The order of the low levels of BH₂⁵⁺ (isosceles triangle with apex angle 120°, R = 0.6 bohr)

Two electrons move in the continuum around fixed nuclei: B and H(2) are each a distance R from H(1), at an angle of 120°, where R = 0.6. In atomic units Ĥ = h₁ + h₂ + 1/r₁₂, with h = −∇²/2 − 5/r_B − 1/r_H(1) − 1/r_H(2). Energies omit the nuclear repulsion, 1/0.6 + 5/0.6 + 5/1.0392 ≈ 14.811. The point group is Cs, with B at (0.23, 0, 0), H(1) at (−0.34, −0.20, 0) and H(2) at (−0.79, 0.20, 0). Levels are numbered 1¹A′, 2¹A′, … in each sector. How much of their order can be proved?

Bounds are rounded outwards (lower ones down, upper ones up). Gaps come from the printed numbers.

The states of h below −2 are counted by the eigenvalues above 1 of its Birman–Schwinger kernel. Expanding that in 1518 Sturmians, with a bound on the rest, shows that eigenvalue number 15 is at most 0.917, so there are only 14: 10×a′ + 4×a″. Gaussian orbitals |i⟩ approximate those, and 10×a′ + 4×a″ more allow for correlation. Bounds on their residuals prove h ≥ Σ eᵢ|i⟩⟨i| − 2(1 − P), where P projects on all 28. These are the main ones used below, with their radius about the centre of charge, their mean inverse distance from each kind of centre (which shows where they sit) and their e:

orbital | √⟨r²⟩ | ⟨1/r_B⟩ | ⟨1/r_H(1)⟩ | ⟨1/r_H(2)⟩ | e
1a′ | 0.401 | 4.99 | 1.73 | 0.99 | −15.162
2a′ | 0.812 | 1.54 | 2.11 | 1.74 | −6.448
3a′ | 0.940 | 1.40 | 1.25 | 0.97 | −5.136
1a″ | 0.949 | 1.40 | 1.18 | 0.89 | −5.052
4a′ | 1.2 | 1.36 | 0.88 | 0.65 | −4.563
5a′ | 1.5 | 0.91 | 0.95 | 1.17 | −3.053

Without repulsion a configuration has its bare energy, the sum of its e. A state with an electron outside P is only known to lie above −15.162 − 2 = −17.162, a ceiling on every bound from these orbitals. Bazley's projection restores part of the repulsion: by Cauchy–Schwarz, 1/r₁₂ is at least the operator that is (Q r₁₂ Q)⁻¹ on a set Q of configurations and 0 elsewhere, so that replacement lowers every level. Here Q holds all 784 products, and the true Ĥ in the same space gives upper bounds (12 s). Each gap is relative to the level's distance below the one-electron ion at −15.161.

level | leading configuration (uncertified) | its bare energy | lower | upper | gap
1¹A′ | (1a′)² 98% | −15.162 − 15.162 = −30.324 | −27.551 | −27.349 | 1.7%
1³A′ | 1a′ 2a′ 98% | −15.162 − 6.448 = −21.610 | −20.424 | −20.410 | 0.27%
2¹A′ | 1a′ 2a′ 97% | −15.162 − 6.448 = −21.610 | −20.212 | −20.151 | 1.2%
2³A′ | 1a′ 3a′ 98% | −15.162 − 5.136 = −20.298 | −19.122 | −19.106 | 0.41%
1³A″ | 1a′ 1a″ 98% | −15.162 − 5.052 = −20.214 | −19.040 | −19.024 | 0.41%
3¹A′ | 1a′ 3a′ 96% | −15.162 − 5.136 = −20.298 | −18.995 | −18.953 | 1.1%
1¹A″ | 1a′ 1a″ 96% | −15.162 − 5.052 = −20.214 | −18.915 | −18.875 | 1.1%
3³A′ | 1a′ 4a′ 98% | −15.162 − 4.563 = −19.725 | −18.704 | −18.693 | 0.31%
4¹A′ | 1a′ 4a′ 95% | −15.162 − 4.563 = −19.725 | −18.567 | −18.528 | 1.2%
4³A′ | 1a′ 5a′ 91% | −15.162 − 3.053 = −18.215 | −17.463 | −17.427 | 1.6%
5¹A′ | 1a′ 5a′ 96% | −15.162 − 3.053 = −18.215 | −17.403 | −17.338 | 3.0%

The same calculation puts every other level at −17.271 or above, so exactly 6·1 + 5·3 = 21 states lie lower, counting each level's spin and spatial degeneracy. The proved order is 1¹A′ < 1³A′ < 2¹A′ < 2³A′ < 1³A″ < 3¹A′ < 1¹A″ < 3³A′ < 4¹A′ < 4³A′ < 5¹A′. Repulsion puts 1³A″ below 3¹A′, although 1a′ 1a″ starts 0.084 above 1a′ 3a′.

Separate Temple–Lehmann bounds with correlated Gaussians, listed only where they beat Bazley's and at least halve the gap, narrow 1¹A′ to [−27.3580724, −27.3579868], 1³A′ to [−20.413241, −20.412456], 2¹A′ to [−20.1665, −20.1568], 1³A″ to [−19.027415, −19.026730] and 4¹A′ to [−18.547, −18.532].

Where one configuration makes up at least half of both a triplet and a singlet of the same symmetry, the best of these enclosures test Hund's rule. The means are those of the pure configuration in each spin:

configuration | levels | ⟨r₁₂⟩ | ⟨1/r₁₂⟩ | singlet − triplet | lower level
1a′ 2a′ | 1³A′, 2¹A′ | 0.947, 0.877 | 1.24, 1.55 | [0.245956, 0.256441] | triplet
1a′ 3a′ | 2³A′, 3¹A′ | 0.961, 0.896 | 1.24, 1.46 | [0.111, 0.169] | triplet
1a′ 1a″ | 1³A″, 1¹A″ | 0.961, 0.897 | 1.25, 1.46 | [0.111730, 0.152415] | triplet
1a′ 4a′ | 3³A′, 4¹A′ | 1.11, 1.08 | 1.07, 1.30 | [0.146, 0.172] | triplet
1a′ 5a′ | 4³A′, 5¹A′ | 1.53, 1.51 | 0.822, 0.910 | [0.024, 0.125] | triplet